Is there a gap in a qutrit chain with the moves 10 ↔ 12 and 11 ↔ 22?

Each site of an infinite chain has the states |0⟩, |1⟩, |2⟩, and H = Σhᵢ, where hᵢ acts on 2 consecutive sites as 2P₁ + P₂ + (1/2)P₃, with orthogonal projectors on
P₁: 2|10⟩ − |12⟩
P₂: |11⟩ − 2|22⟩
P₃: the span of |02⟩, |20⟩, |21⟩
Bound Δ, the infimum of the positive spectrum over all finite defects and domain walls between zero-energy states.

All bounds are rounded outwards (lower ones down, upper ones up). The percentage width comes from the printed bounds, as does the percentage after “at least”, which is rounded down.

Up to period 3, the repeating pattern on which no term acts is 0.

Upper bounds. H maps a finite defect in such patterns only to other shapes and positions of it, and any positive level among these is at least Δ. A search of hundreds of defects for low levels gave these examples:
- …000 21 000… and …000 212 000… form a closed class, which stays in place. On it 10H = [[26,−8], [−8,19]]. Here the lowest level is (45 − √305)/20 ≤ 1.377.
- …000 2 000… cannot move. On it H = 1.
- …000 1 000… and …000 12 000… form a closed class, which stays in place. On it 10H = [[16,−8], [−8,9]]. Here the lowest level is (25 − √305)/20 ≤ 0.376788.

On 3 sites, h₁+h₂ splits the strings on which it acts into connected classes:
002 (and 2 more with this spectrum): 1/2
010 012: [[8,−4], [−4,2]]/5, eigenvalues 0, 2
011 022: [[2,−4], [−4,13]]/10, characteristic polynomial 10x² − 15x + 1, eigenvalues (15 − √185)/20, (15 + √185)/20
020 (and 2 more with this spectrum): 1
100 120 (and 1 more with this spectrum): [[16,−8], [−8,9]]/10, characteristic polynomial 10x² − 25x + 8, eigenvalues (25 − √305)/20, (25 + √305)/20
102 111 122 221: [[21,0,−8,0], [0,4,−4,−4], [−8,−4,12,0], [0,−4,0,13]]/10, characteristic polynomial 100x⁴ − 500x³ + 769x² − 384x + 24, eigenvalues 0.0726, 0.870, 1.47, 2.59
110 112 211 220 222: [[18,−8,0,−4,0], [−8,6,0,0,−4], [0,0,7,0,−4], [−4,0,0,13,0], [0,−4,−4,0,16]]/10, characteristic polynomial 2500x⁵ − 15000x⁴ + 31775x³ − 28100x² + 9157x − 532, eigenvalues 0.0732, 0.576, 1.19, 1.80, …
210 212: [[21,−8], [−8,9]]/10, eigenvalues 1/2, 5/2

A short certificate, checked exactly, is M = 0.3{h₁,h₂} + 0.6{h₂,h₃} + 0.1{h₃,h₄} + 0.4{h₁,h₃} + 0.6{h₂,h₄} + {h₁,h₄} + ΣᵢΣ_P aᵢ(P) g(P) Pᵢ ≥ 0, where h = Σg(P) P:
projector | g | a₁, a₂, a₃, a₄ | g − Σa
P₁ | 2 | 0.6, 0.8, 0.3, 0.09 | 0.21
P₂ | 1 | 0, 0.4, 0.3, 0.09 | 0.21
P₃ | 1/2 | 0.01, 0.05, 0.15, 0.08 | 0.21
The anticommutators have total weight 1 at each distance up to 3, as in H², and farther terms commute and have products ≥ 0. So the translates of M add up to at most H² − 0.21H, and Δ ≥ 0.21.

Lower bounds. Let εₘ be the least nonzero level of m consecutive terms with open ends. Terms more than 1 apart commute, so their products are ≥ 0, and ‖h‖ ≤ 2. Squaring the block and adding its translates, as Knabe did, then gives Δ ≥ (mεₘ − 2)/(m − 1), which no length below makes positive. More flexibly, a semidefinite program makes Σᵢⱼhᵢhⱼ/(m − |i − j|) − γΣhᵢ/m + Y⊗1 − 1⊗Y ≥ 0 on the block, where Y acts on the excited states of m − 1 terms, within each class of strings that they connect. Over all translates Y cancels and only distant products are missing, so H² ≥ γH and Δ ≥ γ.
m | largest matrix | εₘ ≥ | in the class of | unknowns in Y | γ | seconds
2 | 5 | 0.0699 | 011 | 5 | fails (≈ −0.60) | 0.03
3 | 14 | 0.0699 | 0011 | 44 | 0.288 | 0.2
4 | 35 | 0.0699 | 00011 | 268 | 0.376787 | 0.3
5 | 104 | 0.0699 | 000011 | – | not run | 0.1
6 | 275 | 0.0699 | 0000011 | – | not run | 0.4

What mattered at m = 4. Each version of that inequality is limited by a worst block state (uncertified), whose products at distance 0, 1, … add up to about the best γ, in units of its energy. With Y = 0 it has ≈0, ≈0, 64, 36% of its energy on successive terms, whereas Y forces equal shares.
version | % of its energy in the leading parts of h | products by distance | γ
Y = 0 | P₃: 64, P₂: 36 | 0.679, −0.809, ≈0, ≈0 | none
no products beyond distance 1 | P₃: 62, P₂: 30, P₁: 8 | 0.766, −0.617 | 0.149
full | P₃: 93, P₁: 7 | 0.606, −0.229, ≈0, ≈0 | 0.376787

So 0.376787 ≤ Δ ≤ 0.376788, a width of under 0.001% of the upper bound. The level ε₆ ≤ 0.0700, with ≈0, ≈0, ≈0, ≈0, 68, 32% of its energy on successive terms, lies at least 81% below Δ: the ends put it inside the bulk gap.